Freezing one spin at a time: a lower bound for a 12-site piece of the triangular lattice in the Hubbard model

The sites, with one orbital each, lie on a triangular grid:

 1   2       3
   4   5   6   7   8
     9  10      11
  12

The 18 nearest-neighbour bonds are 1–2, 4–5–6–7–8, 9–10, 1–4, 2–4, 2–5, 3–6, 3–7, 4–9, 5–9, 5–10, 6–10, 7–11, 8–11 and 9–12. The Hamiltonian is H = −t Σ hᵢⱼ + U Σ nᵢ↑nᵢ↓, where hᵢⱼ = Σσ (c†ᵢσ cⱼσ + h.c.) hops along a bond. Here t = 1 and U = 4, so energies are in units of t.

We bound E₀, the lowest energy of this finite lattice model with 14 electrons, from below using only 12×12 matrices.

Bounds are rounded outwards (lower ones down, upper ones up), unless marked “about”. Gaps and percentages come from the printed numbers.

The one-electron levels are −3.524, −2.533, −1.573, −1.010, −0.315, 0.551, 0.655, 1, 1.230, 1.534, 1.857 and 2.128, so 14 free electrons close a shell below a gap of 0.345. Minimizing the one-body part and the interaction separately gives about −7.50. From above, the best determinant found, which breaks spin symmetry with |n↑ − n↓| up to 0.80, gives −0.647 and a Lanczos vector of spin 0 over 627,264 determinants gives E₀ ≤ −1.787, a correlation energy of 1.140.

Every multiplet has a state with seven electrons of each spin. Write H = H↑ + H↓, where H↑ has the up spins' one-body terms and half of the interaction. The down electrons don't move in H↑ (a Falicov–Kimball model), so its minimum is found by freezing them on seven sites, raising those by 2, and filling the lowest seven levels. H↓ has the same minimum. There are 792 patterns, in 582 symmetry classes, and all were bounded in interval arithmetic in 0.03 s. These are the lowest eight and the highest two. A bond is cut if just one of its ends holds a frozen electron.

frozen on | equivalent patterns | bonds cut | moving electrons there | energy ≥
{2, 3, 4, 5, 6, 7, 9} | 1 | 8 | 2.37 | −2.0953
{5, 6, 7, 8, 9, 10, 11} | 1 | 6 | 2.44 | −2.0509
{4, 5, 7, 8, 9, 10, 11} | 1 | 8 | 2.41 | −2.0154
{3, 4, 5, 6, 7, 9, 10} | 1 | 6 | 2.32 | −2.0107
{2, 4, 5, 7, 8, 9, 11} | 1 | 8 | 2.40 | −1.9986
{4, 5, 6, 7, 8, 10, 11} | 1 | 8 | 2.50 | −1.9597
{3, 5, 6, 7, 8, 9, 11} | 1 | 7 | 2.56 | −1.9566
{1, 2, 4, 5, 6, 7, 10} | 1 | 7 | 2.39 | −1.9544
{1, 3, 4, 8, 10, 11, 12} | 1 | 12 | 2.89 | −0.4065
{1, 2, 3, 8, 10, 11, 12} | 1 | 11 | 2.88 | −0.3682

With {2, 3, 4, 5, 6, 7, 9} frozen, the filled levels are −2.087, −1.637, −0.878, −0.292, 0.617, 1 and 1.181, and the next is 2.353. Before rounding, the filled levels add up to the table's first energy, so E₀ ≥ 2×(−2.0953) = −4.1906. That closes 58% of the distance from −7.50 to the upper bound and leaves 211% of the correlation energy.

Nothing yet makes the frozen and the moving electrons share one density, as the two spins do at Sᶻ = 0 in any multiplet. Adding Σ wᵢ(nᵢ↑ − nᵢ↓) to H↑ and subtracting it from H↓ leaves H unchanged, and keeps the halves mirror images. A moving electron now pays wᵢ and a frozen one −wᵢ. The table gives mean densities per spin and site for the pattern above, each rounded on its own, and tuned values of w, with w₁ = 0.

equivalent sites | frozen | moving | trial state | w
1 | 0 | 0.92 | 0.61 | 0
2 | 1 | 0.26 | 0.59 | −0.04
3 | 1 | 0.40 | 0.60 | −0.02
4 | 1 | 0.35 | 0.56 | −0.17
5 | 1 | 0.38 | 0.59 | −0.22
6 | 1 | 0.37 | 0.57 | −0.21
7 | 1 | 0.33 | 0.54 | −0.29
8, 11 | 0 | 0.96 | 0.61 | −0.03
9 | 1 | 0.27 | 0.57 | −0.07
10 | 0 | 0.87 | 0.58 | −0.03
12 | 0 | 0.91 | 0.57 | 0.15

lowest patterns now | bonds cut | filled levels' sum ≥ | Σw over the pattern | energy ≥
{1, 2, 3, 4, 6, 7, 12} | 8 | −2.1394 | −0.58 | −1.5594
{1, 2, 4, 5, 6, 10, 12} | 6 | −2.0788 | −0.52 | −1.5588
{3, 5, 6, 8, 9, 10, 11} | 8 | −2.1651 | −0.61 | −1.5551
{1, 2, 4, 7, 8, 11, 12} | 6 | −1.9620 | −0.41 | −1.5520
{5, 7, 8, 9, 10, 11, 12} | 7 | −2.0715 | −0.52 | −1.5515
{4, 5, 7, 8, 9, 10, 11} | 8 | −2.3882 | −0.84 | −1.5482

So E₀ ≥ 2×(−1.5594) = −3.1188, and the gap shrinks by 45%, to 117% of the correlation energy. For other U and electron numbers N the same steps give:

U | N | a lowest pattern at w = 0 | bonds cut | E₀ ≥ | with tuned w | E₀ ≤ (determinant)
−4 | 14 | {1, 3, 5, 8, 10, 11, 12} | 13 | −36.724 | −36.335 | −34.389
0.5 | 14 | {3, 5, 6, 7, 8, 9, 11} | 7 | −13.837 | −13.402 | −13.330
2 | 14 | {3, 5, 6, 7, 8, 9, 11} | 7 | −9.298 | −8.429 | −7.233
8 | 14 | {3, 4, 5, 6, 7, 9, 10} | 6 | 4.799 | 6.006 | 9.316
16 | 14 | {3, 4, 5, 6, 7, 9, 10} | 6 | 21.415 | 22.685 | 25.866
4 | 8 | {1, 3, 5, 12} | 10 | −14.393 | −13.925 | −12.172
4 | 10 | {2, 3, 4, 8, 10} | 12 | −12.701 | −12.441 | −10.175
4 | 12 | {2, 4, 6, 7, 8, 9} | 13 | −9.592 | −8.952 | −6.277
4 | 16 | {2, 3, 4, 5, 6, 7, 9, 10} | 5 | 3.516 | 4.939 | 6.564
4 | 18 | {1, 2, 4, 5, 6, 7, 9, 10, 12} | 4 | 13.384 | 14.334 | 15.333
4 | 20 | {1, 2, 3, 4, 5, 6, 7, 9, 10, 12} | 2 | 24.060 | 24.651 | 25.218